Bounds on the magnetization curve of the spin-1/2 Heisenberg antiferromagnet on a six-coordinated trigonal net, J = (1, 1/2)

Spins 1/2 sit on an infinite six-coordinated trigonal net. Its 3D cell has six sites (A1 to A6), and A2(−1,0,0) is A2 shifted by (−1,0,0) cells. Each cell's 18 bonds form two symmetry classes:
class 1, J₁ = 1: A1–A2, A1–A2(−1,0,0), A1–A3, A1–A3(0,1,0), A2–A3, A2–A3(1,1,0), A4–A5, A4–A5(−1,0,0), A4–A6, A4–A6(−1,−1,0), A5–A6, A5–A6(0,−1,0) (making sheets)
class 2, J₂ = 1/2: A1–A6, A1–A6(−1,−1,−1), A2–A5, A2–A5(0,0,−1), A3–A4, A3–A4(0,−1,−1) (making chains)
H = Σ J Sᵢ·Sⱼ − h Σ Sᶻᵢ counts each bond once, with ħ = 1. Bound the ground-state energy per site e at every h ≥ 0, and the field h* at which all spins become polarized.

Decimal bounds and ranges are rounded outwards (lower ends down, upper ends up). Gaps come from the rounded bounds.

Let c₁, c₂ be the mean of ⟨S·S⟩ over each class, and m that of ⟨Sᶻ⟩. Then e = 2c₁ + (1/2)c₂ − hm. A piece with total spin T has Tᶻ ≤ T, so any rising line under its levels, plotted against T, is an operator inequality in Tᶻ. Averaged over the piece's symmetry copies, it holds for these means in any state. S₁, S₂, … are a piece's spins as listed, and a sum of spins shares its letter with its quantum number.

The bond A1–A2 has levels −3/4, 1/4 at T = 0, 1, so c₁ ≥ max[−3/4, 2m − 3/4].
The bond A1–A6 likewise gives c₂ ≥ max[−3/4, 2m − 3/4].
(a) On the triangle {A1, A2, A3}, T = S₁+S₂+S₃ gives S₁·S₂ + S₁·S₃ + S₂·S₃ = (1/2)T(T+1) − 9/8. Its lowest level for each T is −3/4, 3/4 at T = 1/2, 3/2, and Tᶻ averages to 3m. So
  3c₁ ≥ max[−3/4, (9/2)m − 3/2].
(b) On the 5-site piece {A1, A6, A6(−1,−1,−1), A2, A3}, K = S₄+S₅, L = S₂+S₃+K and T = S₁+L give 2S₁·L + S₄·S₅ = T(T+1) − L(L+1) + (1/2)K(K+1) − 3/2. Its lowest level for each T is −11/4, −11/4, 9/4 at T = 1/2, 3/2, 5/2, and Tᶻ averages to 5m. So
  5c₁ + 4c₂ ≥ max[−11/4, 25m − 41/4].

Minimizing e under these, with c₁ ≤ 1/4, c₂ ≤ 1/4 and |m| ≤ 1/2, gives a broken line:
h | optimal c₁, c₂ | optimal m | e ≥
0 to 33/16 | −1/4, −3/8 | 1/6 | −11/16 − (1/6)h
33/16 to 4 | −29/124, −49/124 | 11/62 | −165/248 − (11/62)h
above 4 | 1/4, 1/4 | 1/2 | 5/8 − (1/2)h
As e is concave in h, and its slope is at least −1/2, only the corners need proof, each by a positive combination of the inequalities:
  h = 0: e = (11/8)c₁ + (1/8)(5c₁ + 4c₂) ≥ −11/32 − 11/32 = −11/16
  h = 33/16: e = (11/16)(2c₁ − 3m) + (1/8)(5c₁ + 4c₂) ≥ −11/16 − 11/32 = −33/32
  h = 4: e = (1/2)(c₂ − 2m) + (2c₁ − 3m) ≥ −3/8 − 1 = −11/8

Trial states give upper bounds. In the cone state the spins have azimuth 0° at A1, 120° at A2, 240° at A3, 60° at A4, 300° at A5, 180° at A6 in every cell, and one polar angle θ. So e ≤ −(3/8) sin²θ + (5/8) cos²θ − (1/2)h cos θ, which is least at cos θ = (1/4)h, up to 1.
State 1 has all spins up: c₁ = 1/4, c₂ = 1/4 and m = 1/2, so e ≤ 5/8 − (1/2)h.

The pieces are added one at a time below. Gaps are relative to 0.375, the size of the trial energy at h = 0. The last column is what the inequalities allow once e is at most the trial energy, before that is rounded.
h | e ≥ from bonds | with (a) | with (b) | e ≤ | gap | m over its saturated value
0 | −1.875 | −0.875 | −0.688 | −0.375 (cone) | 83% | ≤ 0.50
1 | −1.875 | −0.875 | −0.855 | −0.437 (cone) | 111% | ≤ 0.63
2 | −1.875 | −1.042 | −1.021 | −0.625 (cone) | 106% | ≤ 0.75
3 | −1.875 | −1.209 | −1.198 | −0.937 (cone) | 70% | 0.16 to 0.88

Above h = 4 the lower bound equals the polarized state's energy, so h* ≤ 4. The cone is lower than that state up to h = 4. So h* = 4 exactly.